Tangent bounds for a 3D quantum dot with 8 electrons (4 up, 4 down) at coupling 2

In the 3D continuum and in oscillator units, 8 electrons (4 up, 4 down) have H = Σ (pᵢ² + rᵢ²)/2 + Σ 2/rᵢⱼ, with 28 pairs. Bound the lowest energy E.

Final and intermediate bounds are rounded outwards (lower ones down, upper ones up), with their coefficients rounded in the safe direction. Gaps come from the printed bounds.

1. No repulsion. The shells hold 1, 3 up and 1, 3 down, with six quanta in all, so E ≥ 6 + 12 = 18.

2. One tangent. 1/r is convex in r², so 1/r ≥ 3/(2d) − r²/(2d³) for any d > 0, which leaves a solvable oscillator. The sum of rᵢⱼ² is the particle number times the sum of squared distances from the centre of mass, so only the relative modes soften, to a frequency Ω. Here Ω² = 1 − 16/d³ and the constant is 84/d. Filling shells, the relative modes give at least (33/2)Ω. At and near the optimized d:
d = 2.6: Ω = √(1 − 16/2.6³) ≥ 0.2994 and E ≥ 3/2 + (33/2)·0.2994 + 84/2.6 ≥ 38.74
d = 2.9: Ω = √(1 − 16/2.9³) ≥ 0.5864 and E ≥ 3/2 + (33/2)·0.5864 + 84/2.9 ≥ 40.14
d = 3.6: Ω = √(1 − 16/3.6³) ≥ 0.8105 and E ≥ 3/2 + (33/2)·0.8105 + 84/3.6 ≥ 38.20

3. Onsager's smearing. Smear each electron over a ball of radius 0.5R, which can only lower the repulsion, and add an opposite ball of charge 8 and radius R at their centre of mass. The field's energy is positive, a ball's own is 0.6Q²/radius, and the big one's potential at a distance s is at least 8(3R² − s²)/(2R³). So Σ 1/rᵢⱼ ≥ C/R − Σ rᵢⱼ²/(2R³), with C = 1.5·8² − 0.3·8²·0.5² − 0.6·8² − 0.6·8/0.5 = 43.2, where step 2 had 42.
R = 2.9: Ω = √(1 − 16/2.9³) ≥ 0.5864 and E ≥ 3/2 + (33/2)·0.5864 + 86.4/2.9 ≥ 40.96

4. A determinant. Fill the unit oscillator's orbitals, labelled by Cartesian quanta: (0,0,0) (1,0,0) (0,1,0) (0,0,1) for both spins. The pair distribution follows from the form factors ⟨a|e^(ik·r)|b⟩, quoted without e^(−x/2), where x = k²/2. Each mode contributes the Laguerre polynomial Lₙ(y) on the diagonal, and the squared modulus (m!/n!)y^(n−m)[Lₘ^(n−m)(y)]² between m < n quanta, with y half the square of that component of k. The squared form factors between different orbitals average to x/3 for (0,0,0)(1,0,0), (0,0,0)(0,1,0), (0,0,0)(0,0,1); x²/15 for (1,0,0)(0,1,0), (1,0,0)(0,0,1), (0,1,0)(0,0,1).
Averaged over directions, the square of the diagonal form factors' sum is 64 − 32x + 4x².
Exchange removes the sum of all squared moduli, 4 + x² (each spin).
Halving the rest, Σ⟨e^(ik·rᵢⱼ)⟩ = (28 − 16x + x²)e^(−x). By Fourier transformation, xʲe^(−x) adds to ⟨rˢ⟩ the Gaussian's value times (−s/2)(1 − s/2)…(j − 1 − s/2).
In Σ⟨1/rᵢⱼ⟩ the powers of x count as 1, 1/2, 3/4 times √(2/π), which gives (28 − 8 + 3/4)·√(2/π) ≤ 16.557.
No particle can lose a quantum, so the centre of mass is in its ground state, and the relative motion has the oscillator energy 6 + 21/2 = 33/2, half of it kinetic.

5. The upper bound. Stretching only the relative coordinates by t gives ⟨H⟩ ≤ 3/2 + 33/(4t²) + 33t²/4 + 33.114/t. At t = 1.4, E ≤ 45.54.

Result: 40.96 ≤ E ≤ 45.54. Relative to the trial energy's rise above step 1, 27.54, the gaps are 19.6% (one tangent) and 16.6% (Onsager). The trial state's pairs have an rms distance of 1.4·√(8·(33/2)/28) ≈ 3.04 and a mean 1/r of 0.422, where step 2's tangent at d = 2.9 credits them with 0.328.

The smearing and the same determinant at other couplings, with gaps relative to the upper bound's rise above 18:
Coupling 0.4: 23.178 ≤ 3/2 + (33/2)·√(1 − 3.2/2.3³) + 17.28/2.3 ≤ E ≤ 3/2 + (33/4)(1.1² + 1/1.1²) + 6.6228/1.1 ≤ 24.322, a gap of 18.1%
Coupling 1.2: 32.553 ≤ 3/2 + (33/2)·√(1 − 9.6/2.6³) + 51.84/2.6 ≤ E ≤ 3/2 + (33/4)(1.26² + 1/1.26²) + 19.8684/1.26 ≤ 35.563, a gap of 17.1%
Coupling 3: 50.597 ≤ 3/2 + (33/2)·√(1 − 24/3.13³) + 129.6/3.13 ≤ E ≤ 3/2 + (33/4)(1.54² + 1/1.54²) + 49.671/1.54 ≤ 56.799, a gap of 16.0%
Coupling 5: 67.73 ≤ 3/2 + (33/2)·√(1 − 40/3.6³) + 216/3.6 ≤ E ≤ 3/2 + (33/4)(1.77² + 1/1.77²) + 82.785/1.77 ≤ 76.76, a gap of 15.4%
Coupling 10: 103.75 ≤ 3/2 + (33/2)·√(1 − 80/4.4³) + 432/4.4 ≤ E ≤ 3/2 + (33/4)(2.2² + 1/2.2²) + 165.57/2.2 ≤ 118.40, a gap of 14.6%

Second case. 8 electrons (4 up, 4 down) have H = Σ (pᵢ² + rᵢ²)/2 + Σ 1/(4rᵢⱼ), with 28 pairs.

1. No repulsion. As in the last case.

2. One tangent. Here Ω² = 1 − 2/d³ and the constant is 10.5/d. Filling shells, the relative modes give at least (33/2)Ω. At and near the optimized d:
d = 2: Ω = √(1 − 2/2³) ≥ 0.8660 and E ≥ 3/2 + (33/2)·0.8660 + 10.5/2 = 21.039
d = 2.3: Ω = √(1 − 2/2.3³) ≥ 0.9141 and E ≥ 3/2 + (33/2)·0.9141 + 10.5/2.3 ≥ 21.147
d = 2.8: Ω = √(1 − 2/2.8³) ≥ 0.9533 and E ≥ 3/2 + (33/2)·0.9533 + 10.5/2.8 ≥ 20.979

3. Onsager's smearing. Smear each electron over a ball of radius 0.5R, which can only lower the repulsion, and add an opposite ball of charge 8 and radius R at their centre of mass. The field's energy is positive, a ball's own is 0.6Q²/radius, and the big one's potential at a distance s is at least 8(3R² − s²)/(2R³). So Σ 1/rᵢⱼ ≥ C/R − Σ rᵢⱼ²/(2R³), with C = 1.5·8² − 0.3·8²·0.5² − 0.6·8² − 0.6·8/0.5 = 43.2, where step 2 had 42.
R = 2.25: Ω = √(1 − 2/2.25³) ≥ 0.9079 and E ≥ 3/2 + (33/2)·0.9079 + 10.8/2.25 ≥ 21.280

4. A determinant. As in the last case.

5. The upper bound. Stretching only the relative coordinates by t gives ⟨H⟩ ≤ 3/2 + 33/(4t²) + 33t²/4 + 4.1393/t. At t = 1.06, E ≤ 22.018.

Result: 21.280 ≤ E ≤ 22.018. Relative to the trial energy's rise above step 1, 4.018, the gaps are 21.7% (one tangent) and 18.4% (Onsager). The trial state's pairs have an rms distance of 1.06·√(8·(33/2)/28) ≈ 2.30 and a mean 1/r of 0.558, where step 2's tangent at d = 2.3 credits them with 0.435.

The smearing and the same determinant at other couplings, with gaps relative to the upper bound's rise above 18:
Coupling 0.05: 18.6692 ≤ 3/2 + (33/2)·√(1 − 0.4/2.16³) + 2.16/2.16 ≤ E ≤ 3/2 + (33/4)(1.012² + 1/1.012²) + 0.82785/1.012 ≤ 18.8228, a gap of 18.7%
Coupling 0.15: 19.9879 ≤ 3/2 + (33/2)·√(1 − 1.2/2.2³) + 6.48/2.2 ≤ E ≤ 3/2 + (33/4)(1.04² + 1/1.04²) + 2.48355/1.04 ≤ 20.4389, a gap of 18.5%
Coupling 0.375: 22.865 ≤ 3/2 + (33/2)·√(1 − 3/2.3³) + 16.2/2.3 ≤ E ≤ 3/2 + (33/4)(1.09² + 1/1.09²) + 6.208875/1.09 ≤ 23.942, a gap of 18.1%
Coupling 0.625: 25.932 ≤ 3/2 + (33/2)·√(1 − 5/2.4³) + 27/2.4 ≤ E ≤ 3/2 + (33/4)(1.14² + 1/1.14²) + 10.348125/1.14 ≤ 27.648, a gap of 17.8%
Coupling 1.25: 33.102 ≤ 3/2 + (33/2)·√(1 − 10/2.6³) + 54/2.6 ≤ E ≤ 3/2 + (33/4)(1.27² + 1/1.27²) + 20.69625/1.27 ≤ 36.218, a gap of 17.1%